Casimir bounds for Mn₁₂ as a pentagonal trapezohedron

All 12 sites are Mn²⁺ (s = 5/2). H = Σ J Sᵢ·Sⱼ over 20 bonds (model values, cm⁻¹):
J = 2 on 1–2, 1–10, 2–3, 3–4, 4–5, 5–6, 6–7, 7–8, 8–9, 9–10
J = 1 on 1–11, 2–12, 3–11, 4–12, 5–11, 6–12, 7–11, 8–12, 9–11, 10–12
Bound E₀, the lowest of its 2.2×10⁹ energies, by splitting H into solvable pieces.

Bounds, including those in the coupled state's steps, are rounded outwards (lower ones down, upper ones up). Gaps, the slack and its shares come from the printed numbers.

If H is a sum of pieces, E₀ is at least the sum of their lowest eigenvalues. S(A) sums the spins on the sites A, so S(A)² = Σ s(s+1) + 2Σ Sᵢ·Sⱼ. Two such spins of sizes a and b, coupled to c (written a ⊗ b → c), have S(A)·S(B) = [c(c+1) − a(a+1) − b(b+1)]/2. Images are under the 20 symmetries generated by (2 10)(3 9)(4 8)(5 7) and (1 2 3 4 5 6 7 8 9 10)(11 12).

Minimizing each bond, E₀ ≥ −10×2×(5/2)×(5/2 + 1) − 10×(5/2)×(5/2 + 1) = −262.5. That would need S₁₁·S(1,3,5,7,9) = −5×8.75 = −43.75, below its minimum −33.75.

A star is a site with some of its neighbours. A linear program shares the couplings among stars:
  S₁·S(2,10,11) ≥ −(5/2)×(15/2 + 1) = −21.25 [10 images]
Pairs in several pieces get their full J: 2×1 = 2 on 1–2 (and pairs equivalent by symmetry). So E₀ ≥ −10×21.25 = −212.5. Bicliques such as S(1,3)·S(2,11) gain nothing.

Any state's mean energy bounds E₀ from above. A collinear state with 2, 4, 6, 8, 10, 11 down satisfies every bond and gives −10×12.5 − 10×6.25 = −187.5. In a coupled state Sᵢ acts as gᵢS(A) (projection theorem), with g = 1 at first. Joining A to B adds the energy K times the product S(A)·S(B), where K = Σ J gᵢgⱼ over the bonds between them:
  Align S(1,9,12) to 15/2: g = 1/3.
  Align S(6,8,11) to 15/2: g = 1/3.
  S(1,9,12) with S₁₀, 15/2 ⊗ 5/2 → 5: product (30 − 63.75 − 8.75)/2 = −21.25, K = 2×2×(1/3) + 1×(1/3) = 5/3, energy −425/12; g scales by (63.75 − 21.25)/30 = 17/12 and −5/12.
  S(6,8,11) with S₇, 15/2 ⊗ 5/2 → 5: product (30 − 63.75 − 8.75)/2 = −21.25, K = 2×2×(1/3) + 1×(1/3) = 5/3, energy −425/12; g scales by (63.75 − 21.25)/30 = 17/12 and −5/12.
  S(1,9,10,12) with S₃, 5 ⊗ 5/2 → 15/2: product (63.75 − 30 − 8.75)/2 = 12.5, K = 0, energy 0; g scales by (30 + 12.5)/63.75 = 2/3 and 1/3.
  S(1,3,9,10,12) with S₂, 15/2 ⊗ 5/2 → 5: product (30 − 63.75 − 8.75)/2 = −21.25, K = 2×(17/54) + 2×(1/3) + 1×(17/54) = 29/18, energy −2465/72; g scales by (63.75 − 21.25)/30 = 17/12 and −5/12.
  S₄ with S(6,7,8,11), 5/2 ⊗ 5 → 15/2: product (63.75 − 8.75 − 30)/2 = 12.5, K = 0, energy 0; g scales by (8.75 + 12.5)/63.75 = 1/3 and 2/3.
  S(1,2,3,9,10,12) with S₅, 5 ⊗ 5/2 → 15/2: product (63.75 − 30 − 8.75)/2 = 12.5, K = 0, energy 0; g scales by (30 + 12.5)/63.75 = 2/3 and 1/3.
  S(1,2,3,5,9,10,12) with S(4,6,7,8,11), 15/2 ⊗ 15/2 → 0: product (0 − 63.75 − 63.75)/2 = −63.75, K > 1.50674, energy < −96.054.
So E₀ ≤ −2×425/12 − 2465/72 − 96.054 < −201.12, with S = 0.

method | certified E₀ | relative gap to −207.32
20 bonds | ≥ −262.50 | 27%
+ 92 stars | ≥ −212.50 | 2.5%
+ 10 bicliques | ≥ −212.50 | 2.5%
+ mixtures of S(A)², S(B)², S(A)·S(B) on pairs, ≤ 6 connected sites, stars or bicliques (<0.1 s) | ≥ −212.50 | 2.5%
SDP, ⟨O†O⟩ ≥ 0 for O linear in the spins (8 moments, <0.1 s) | ≥ −262.51 | 27%
SDP, O quadratic (155 moments, 0.1 s) | ≥ −207.57 | 0.12%
collinear | ≤ −187.50 | 9.6%
coupled | ≤ −201.12 | 3.0%
matrix-product state (80 multiplets kept, S = 0, 2 s) | ≤ −207.32 | 0

Uncertified ⟨Sᵢ·Sⱼ⟩, averaged over images, in the matrix-product state (coupled state in brackets): −7.09 (−6.85) on 1–2, −6.55 (−6.41) on 1–11. The last split's slack, −207.32 + 212.5 = 5.18, divides among its pieces by how far their means in that state (from unrounded correlations) exceed their minima:
piece | mean | minimum | share with images
S₁·S(2,10,11) | −20.732 | −21.25 | 100%